Onsager's bound for 50 line charges in a round harmonic trap

50 classical line charges (or point vortices) move in a plane: 40 of kind A (charge q = 1) and 10 of kind B (charge q = 4). A pair at distance r has the energy −qq′ ln r, and the trap gives each particle qρ²/2, where ρ is its distance from the centre. Enclose the lowest energy E₀.

Bounds are rounded outwards (lower ones down, upper ones up). Gaps come from the printed bounds, and shares of the gap are rounded so that they add up.

Onsager's idea is to smear each charge over a disc of radius a. By Newton's theorem that can only lower the repulsions, and it adds the self-energy q²(1/8 − ½ ln a). The result is a charged fluid, whose energy is convex in its density, so it can't lie below the fluid's equilibrium.

The fluid. A layer that encloses the charge y balances at ρ² = y, and adds (y/2)(1 − ln y) per unit charge, whose integral is y²(3/8 − ¼ ln y). Here y runs from 0 to 80, so ρ runs from 0 to 8.9443 and the energy is −4611.243.

Smearing also raises a particle's trap energy by (1/4)qa². The two costs are least at a² = q, when the disc has the fluid's density, and then total q²(3/8 − ½ ln a). The table uses the unrounded a.
kind | a | cost each | cost in all
A | 1 | 0.375 | 15.000
B | 2 | 0.45482 | 4.548
Subtracting 19.548 gives E₀ ≥ −4630.791.

The best of 300 numerical descents gives −4630.791 ≤ E₀ ≤ −4630.374. Its particles lie at these ρ:
kind | fluid | crystal | 2a | median distance to the nearest particle of any kind
A | 0.00–8.94 | 40 at 0.97–8.23 | 2.00 | 1.76
B | 0.00–8.94 | 2 at 3.28–3.33, 3 at 5.27–5.57, 5 at 7.12–7.18 | 4.00 | 2.71

Overlapping discs account for 13.2% of the gap (uncertified, from unrounded values): 48 AA pairs within 2.00, the closest at 1.64 (5.5%); 45 AB pairs within 3.00, the closest at 2.66 (6.3%) and 7 BB pairs within 4.00, the closest at 3.68 (1.4%). The rest is the smeared crystal's energy above the fluid's. Relative to Σq² = 200, the gap is 0.21%. Other shapes, each at its best size, do no better:
smearing | lower bound | gap
hollow rings | −4640.5 | 5.1%
Gaussian clouds | −4634.66 | 2.1%
discs of one radius, 1.581 | −4640.5 | 5.1%